Four estimates tested against bounds for the Ising model in a tilted field on a star with three arms

The bonds ⟨ij⟩ are 1–2, 1–3, 1–4. With Pauli matrices, H = Σ J ZᵢZⱼ − Σ h Xᵢ − Σ b Zᵢ. On which side of the lowest eigenvalue E₀ do the usual estimates from three moments of a state φ fall?
  (a) J = −1; h = 3; b = 1; φ is spread over all configurations
  (b) J = −1; h = 2; b = 2; φ is built from a configuration of lowest energy

Bounds are rounded outwards (lower ones down, upper ones up), while estimates and Ritz values are rounded to the nearest. Percentages come from the rounded numbers as printed.

(a) No off-diagonal element is positive, so by Perron–Frobenius some ground state is nonnegative and has every symmetry. Up to the site permutations (2 3 4) and (2 3), the amplitudes (with their weights) are ψ₁ on ↑↑↑↑ (1), ψ₂ on ↓↑↑↑ (1), ψ₃ on ↑↓↑↑ (3), ψ₄ on ↓↓↑↑ (3), ψ₅ on ↑↓↓↑ (3), ψ₆ on ↓↓↓↑ (3), ψ₇ on ↑↓↓↓ (1), ψ₈ on ↓↓↓↓ (1). The weight w counts the configurations that share an amplitude. H is symmetric for the squared norm Σ wψ², and ⟨H⟩ = Σ wψ(Hψ)/Σ wψ². On the amplitudes, H acts as
  (Hψ)₁ = −7ψ₁ − 3ψ₂ − 9ψ₃
  (Hψ)₂ = −3ψ₁ + ψ₂ − 9ψ₄
  (Hψ)₃ = −3ψ₁ − 3ψ₃ − 3ψ₄ − 6ψ₅
  (Hψ)₄ = −3ψ₂ − 3ψ₃ + ψ₄ − 6ψ₆
  (Hψ)₅ = −6ψ₃ + ψ₅ − 3ψ₆ − 3ψ₇
  (Hψ)₆ = −6ψ₄ − 3ψ₅ + ψ₆ − 3ψ₈
  (Hψ)₇ = −9ψ₅ + 5ψ₇ − 3ψ₈
  (Hψ)₈ = −9ψ₆ − 3ψ₇ + ψ₈

φ = (1, 1, 1, 1, 1, 1, 1, 1) has Hφ = (−19, −11, −15, −11, −11, −11, −7, −11) and H²φ = (301, 145, 201, 133, 133, 121, 97, 109). Its means of H, H² and H³ are −192/16, 2416/16, −31008/16, so its energy is η = −12, with variance σ² = 7 and third central moment κ = 42. In the span of φ and Hφ, the Ritz values are η + y ± √(y² + σ²) with y = κ/(2σ²), here −9 ± √(9 + 7) ≈ −13.000, −5.000, and φ's squared overlap with the lower state is p = [1 + y/√(y² + σ²)]/2 ≈ 0.875.

For any positive ψ, the lowest level is a weighted average of the entry-by-entry ratios Hψ/ψ, as the overlap of ψ with that nonnegative ground state shows. So the least ratio is a lower bound (Barta), while ⟨H⟩ is an upper bound. ψ = (46, 19, 26, 14, 15, 11, 9, 9) gives Hψ = (−613, −245, −348, −187, −201, −145, −117, −117), with ratios of about −13.33, −12.89, −13.38, −13.36, −13.4, −13.18, −13, −13. The least gives E₀ ≥ −67/5 = −13.4, and ⟨H⟩ = (−28198 − 4655 − 27144 − 7854 − 9045 − 4785 − 1053 − 1053)/(2116 + 361 + 2028 + 588 + 675 + 363 + 81 + 81) ≤ −13.3143.

Hence −13.4 ≤ E₀ ≤ −13.3143, a gap of 1.4% of the trial energy's depth below the best unsymmetrized configuration (at −7). Numerically (uncertified) E₀ ≈ −13.3157, so the lower bound has 98% of the slack.

Set against that enclosure, the estimates from φ (with the Ritz values and p unrounded) are
  Weinstein, η − σ: −14.646, below E₀
  Temple, η − σ²/(β − η) with the upper Ritz value for β: −13.000, above E₀
  Davidson, which multiplies the lower Ritz value's gain on η by 2 − p: −13.125, above E₀
  connected moments, η − σ⁴/κ: −13.167, above E₀
Temple's formula has returned the lower Ritz value, an upper bound: it needs a β that is at most the second level.

(b) Now
  (Hψ)₁ = −11ψ₁ − 2ψ₂ − 6ψ₃
  (Hψ)₂ = −2ψ₁ − ψ₂ − 6ψ₄
  (Hψ)₃ = −2ψ₁ − 5ψ₃ − 2ψ₄ − 4ψ₅
  (Hψ)₄ = −2ψ₂ − 2ψ₃ + ψ₄ − 4ψ₆
  (Hψ)₅ = −4ψ₃ + ψ₅ − 2ψ₆ − 2ψ₇
  (Hψ)₆ = −4ψ₄ − 2ψ₅ + 3ψ₆ − 2ψ₈
  (Hψ)₇ = −6ψ₅ + 7ψ₇ − 2ψ₈
  (Hψ)₈ = −6ψ₆ − 2ψ₇ + 5ψ₈

φ = (1, 0, 0, 0, 0, 0, 0, 0) has Hφ = (−11, −2, −2, 0, 0, 0, 0, 0) and H²φ = (137, 24, 32, 8, 8, 0, 0, 0). Its means of H, H² and H³ are −11, 137, −1747, so η = −11, with σ² = 16 and κ = 112. The Ritz values are −15/2 ± √(49/4 + 16) ≈ −12.815, −2.185, and p ≈ 0.829.

ψ = (60, 13, 19, 6, 6, 3, 2, 2) gives Hψ = (−800, −169, −251, −70, −80, −31, −26, −12), with ratios of about −13.33, −13, −13.21, −11.67, −13.33, −10.33, −13, −6. The least gives E₀ ≥ −40/3 ≥ −13.3334, and ⟨H⟩ = (−48000 − 2197 − 14307 − 1260 − 1440 − 279 − 52 − 24)/(3600 + 169 + 1083 + 108 + 108 + 27 + 4 + 4) ≤ −13.2390.

Hence −13.3334 ≤ E₀ ≤ −13.2390, a gap of 4.2% of the trial energy's depth below the best unsymmetrized configuration (at −11). Numerically E₀ ≈ −13.2545, so the lower bound has 84% of the slack.

Set against that enclosure, the estimates from φ (with the Ritz values and p unrounded) are
  Weinstein: −15.000, below E₀
  Temple: −12.815, above E₀
  Davidson: −13.125, above E₀
  connected moments: −13.286, undecided